The spinless Salpeter equation for a particle of mass 0.5 in a harmonic trap with a Gaussian plug

In the continuum in three dimensions (ħ = c = 1), H = √(p² + 0.25) + V(r), with V = r²/2 + e^(−2r²). Bound the lowest level E for ℓ = 0, 1 and 2. Gaps are relative to the kinetic energy, without the rest mass.

Bounds are rounded outwards (lower ones down, upper ones up). Gaps and other percentages come from the printed numbers.

Two local substitutes for the root give lower bounds. One is Herbst's inequality, which in the sector ℓ is |p| ≥ C/r with C = 2Γ(ℓ/2 + 1)²/Γ(ℓ/2 + ½)². It's applied after √(p² + 0.25) ≥ s|p| + 0.5√(1 − s²) for any s in [0, 1]. The other uses that the square root is operator monotone: for any φ(r), 0.25 + p² ≥ M = 0.25 + φ′ + (2ℓ + 2)φ/r − φ², so H ≥ V + √M if M ≥ 0. From above, the root lies below each tangent (0.25 + p² + μ²)/(2μ), which gives a Schrödinger operator, and Ritz's method can take it exactly in momentum space. All bounds are proved in interval arithmetic. Brackets show the gap to the best bound on the other side.

For ℓ = 0, where the kinetic energy is about 0.777 (uncertified):
- With C = 2/π and s = 0.79, V + 0.79C/r ≥ 1.1379, with its minimum at r ≈ 1.0, and the mass adds about 0.3066, so E ≥ 1.444 (96%).
- φ = 3.5r/(4 + r²) gives M = 0.25 + 10.5/(4 + r²) − 19.25r²/(4 + r²)² and E ≥ 1.880 (39%), tightest at r ≈ 1.1.
- φ = 5.4r/(4 + r²) − 0.5r/√(0.25 + r²) gives M = 0.25 − 1.5/√(0.25 + r²) − 0.25r²/(0.25 + r²) + 16.2/(4 + r²) + 0.5r²/(0.25 + r²)^(3/2) + 5.4r²/((4 + r²)√(0.25 + r²)) − 39.96r²/(4 + r²)² and E ≥ 1.922 (34%), tightest at r ≈ 1.1.
- The best φ solves a Klein–Gordon problem: a validated node count shows 0.25 + p² ≥ max(2.079 − V, 0)², so E ≥ 2.079 (14%).
- The nonrelativistic tangent μ = 0.5 adds 0.5 to the level of p² + V, at most 2.2469, so E ≤ 2.747 (86%).
- The tangent μ = 1.32 adds about 0.7547 to the level of p²/2.64 + V, at most 1.5040, so E ≤ 2.259 (23%).
- The radial function e^(−1.4r) has ⟨V⟩ ≈ 1.0349 and ⟨p²⟩ = 1.96, so Jensen's inequality would put its kinetic term below 1.4867. Its momentum density, ∝ p²/(p² + 1.96)⁴, gives about 1.3166, so E ≤ 2.352 (35%).
- Polynomials of 4, 6 and 8 terms times e^(−4r) give E ≤ 2.19191, 2.18644 and 2.18626 (1.1 s).
So 2.079 ≤ E ≤ 2.18626, a gap of 14%. The last Ritz step gained 0.17% of that.

For ℓ = 1, where the kinetic energy is about 1.29 (uncertified):
- With C = π/2 and s = 0.94, V + 0.94C/r ≥ 2.005, with its minimum at r ≈ 1.2, and the mass adds about 0.171, so E ≥ 2.17 (53%).
- φ = 5.3r/(4 + r²) gives M = 0.25 + 26.5/(4 + r²) − 38.69r²/(4 + r²)² and E ≥ 2.57 (22%), tightest at r ≈ 1.2.
- φ = 7.5r/(4 + r²) − 0.5r/√(0.25 + r²) gives M = 0.25 − 2.5/√(0.25 + r²) − 0.25r²/(0.25 + r²) + 37.5/(4 + r²) + 0.5r²/(0.25 + r²)^(3/2) + 7.5r²/((4 + r²)√(0.25 + r²)) − 71.25r²/(4 + r²)² and E ≥ 2.61 (19%), tightest at r ≈ 1.3.
- The best φ gives E ≥ 2.779 (5.5%).
- The nonrelativistic tangent μ = 0.5 adds 0.5 to the level of p² + V, at most 3.5693, so E ≤ 4.070 (100%).
- The tangent μ = 1.8 adds about 0.9694 to the level of p²/3.6 + V, at most 1.9569, so E ≤ 2.927 (11%).
- The radial function r e^(−1.9r) has ⟨V⟩ ≈ 1.1800 and ⟨p²⟩ = 3.61, so Jensen's inequality would put its kinetic term below 1.9647. Its momentum density, ∝ p⁴/(p² + 3.61)⁶, gives about 1.8050, so E ≤ 2.985 (16%).
- Polynomials of 4, 6 and 8 terms times r e^(−4r) give E ≤ 2.85113, 2.85059 and 2.85040 (1.2 s).
So 2.779 ≤ E ≤ 2.85040, a gap of 5.5%. The last Ritz step gained 0.27% of that.

For ℓ = 2, where the kinetic energy is about 1.76 (uncertified):
- With C = 8/π and s = 0.97, V + 0.97C/r ≥ 2.764, with its minimum at r ≈ 1.4, and the mass adds about 0.122, so E ≥ 2.88 (34%).
- φ = 2.6r e^(−0.5r) gives M = 0.25 + 18.2e^(−0.5r) − 1.3r e^(−0.5r) − 6.76r²e^(−r) and E ≥ 3.26 (13%), tightest at r ≈ 1.4.
- φ = 2.63r e^(−0.5r) − r e^(−2r) gives M = 0.25 + 18.41e^(−0.5r) − 1.315r e^(−0.5r) − 6.9169r²e^(−r) − 7e^(−2r) + 2r e^(−2r) + 5.26r²e^(−2.5r) − r²e^(−4r) and E ≥ 3.27 (12%), tightest at r ≈ 1.4.
- The best φ gives E ≥ 3.442 (2.6%).
- The nonrelativistic tangent μ = 0.5 adds 0.5 to the level of p² + V, at most 4.9588, so E ≤ 5.459 (115%).
- The tangent μ = 2.3 adds about 1.2043 to the level of p²/4.6 + V, at most 2.3570, so E ≤ 3.562 (6.8%).
- The radial function r² e^(−2.4r) has ⟨V⟩ ≈ 1.2997 and ⟨p²⟩ = 5.76, so Jensen's inequality would put its kinetic term below 2.4516. Its momentum density, ∝ p⁶/(p² + 5.76)⁸, gives about 2.2982, so E ≤ 3.598 (8.9%).
- Polynomials of 4, 6 and 8 terms times r² e^(−4r) give E ≤ 3.48978, 3.48719 and 3.48709 (1.2 s).
So 3.442 ≤ E ≤ 3.48709, a gap of 2.6%. The last Ritz step gained 0.22% of that.

The step from ℓ = 0 to ℓ = 1 is therefore between 0.59 and 0.78.